Quantum free energy of three quartic wells in a row at T = 1/2

With ħ and Boltzmann's constant 1, H = (p_x² + p_y² + p_z²)/2 + V on the whole of space, and V = (1/2)x² − (1/4)xy + (1/2)y² − (1/4)yz + (1/2)z² + (1/4)x⁴ + (1/4)y⁴ + (1/4)z⁴. Bound F = −T ln Z, where Z = tr e^(−H/T).

Bounds are rounded outwards (lower ones down, upper ones up), and the gaps between them come from the printed numbers, unless stated otherwise.

Take a Gaussian state centred at 0 with covariances [2/5, 1/25, 0; 1/25, 2/5, 1/25; 0, 1/25, 2/5] in position and [4/5, −1/15, 0; −1/15, 4/5, −1/15; 0, −1/15, 4/5] in momentum. By Wick, ⟨x⁴⟩ = 12/25, ⟨y⁴⟩ = 12/25, ⟨z⁴⟩ = 12/25, ⟨x²⟩ = 2/5, ⟨xy⟩ = 1/25, ⟨y²⟩ = 2/5, ⟨yz⟩ = 1/25 and ⟨z²⟩ = 2/5, so ⟨H⟩ = 6/5 + 3/25 + 3/25 + 3/25 + 1/5 − 1/100 + 1/5 − 1/100 + 1/5 = 107/50. The covariances' product has eigenvalues (n + ½)² = (118 − 2√2)/375, 8/25, (118 + 2√2)/375, and those Bose occupations give the entropy S = Σ[(n + 1)ln(n + 1) − n ln n] ≈ 0.7123. Any state has ⟨H⟩ − TS ≥ F (Gibbs–Bogoliubov), so F ≤ 1.7839.

Oscillator states |n,m,l⟩ of frequencies 3/2, 3/2 and 3/2 have ⟨H⟩ = (1/6)n² + (1/6)m² + (1/6)l² + (5/4)n + (5/4)m + (5/4)l + 15/8, whose lowest values are 1.875, 3.292, 3.292, 3.292, 4.708, 4.708, 4.708. By Peierls's inequality their Boltzmann factors sum to at most Z, so all those with n, m, l ≤ 9 together give F ≤ 1.7868.

From below, V = (3/4)x² − (1/4)xy + (3/4)y² − (1/4)yz + (3/4)z² − 3/16 + P with P = (1/4)(x² − 1/2)² + (1/4)(y² − 1/2)² + (1/4)(z² − 1/2)² ≥ 0. Dropping P lowers every level, and leaves a harmonic well with floor −3/16, Hessian [3/2, −1/4, 0; −1/4, 3/2, −1/4; 0, −1/4, 3/2] and ω² = (6 − √2)/4, 3/2, (6 + √2)/4. The floor plus Σ T ln(2 sinh(ω/2T)), about −0.18750 + 0.47287 + 0.56723 + 0.64676, gives F ≥ 1.4993.

Another split, picked for its gap in a larger basis, is V = 2x² − (1/4)xy + 2y² − (1/4)yz + 2z² − 27/4 + P with P = (1/4)(x² − 3)² + (1/4)(y² − 3)² + (1/4)(z² − 3)². Now keep P, and let Π project on the harmonic well's states of few quanta. The levels of ΠHΠ bound F from above. Replacing P by the smaller PΠ(ΠPΠ)⁻¹ΠP (Bazley–Fox) bounds it from below, and changes only finitely many harmonic levels, so the rest sum exactly. Gaps are relative to the estimated mean energy above V's minimum, Δ ≈ 2.12.
quanta | states | F ≥ | F ≤ | gap/Δ | time
1 | 4 | −0.715 | 1.933 | 125% | 0.01 s
2 | 10 | 0.864 | 1.797 | 44% | 0.01 s
3 | 20 | 1.678 | 1.773 | 4.5% | 0.02 s
4 | 35 | 1.7593 | 1.7662 | 0.33% | 0.05 s
6 | 84 | 1.76392 | 1.76422 | 0.014% | 0.1 s
8 | 165 | 1.764036 | 1.764056 | 0.00094% | 0.3 s
11 | 364 | 1.7640423 | 1.7640429 | 2.8×10⁻⁵% | 1 s
With 20 states the first levels lie in [1.84, 1.87], [3.12, 3.15], [3.25, 3.28], [3.37, 3.40], [3.46, 4.73], [3.65, 4.84], [3.74, 4.95]. With the first split, 84 states would leave an unrounded gap of 0.066% of Δ. That split's harmonic bound beats the first row's lower bound.

These are the bounds on F over a range of temperatures, with each simple method's parameters chosen anew.
T | harmonic: F ≥ | 364 states | Gaussian: F ≤ | Peierls: F ≤
1 | 0.615 | [1.064, 1.065] | 1.115 | 1.111
1/2 | 1.499 | [1.764, 1.765] | 1.784 | 1.787
1/4 | 1.637 | [1.854, 1.855] | 1.869 | 1.873
1/8 | 1.645 | [1.857, 1.858] | 1.871 | 1.873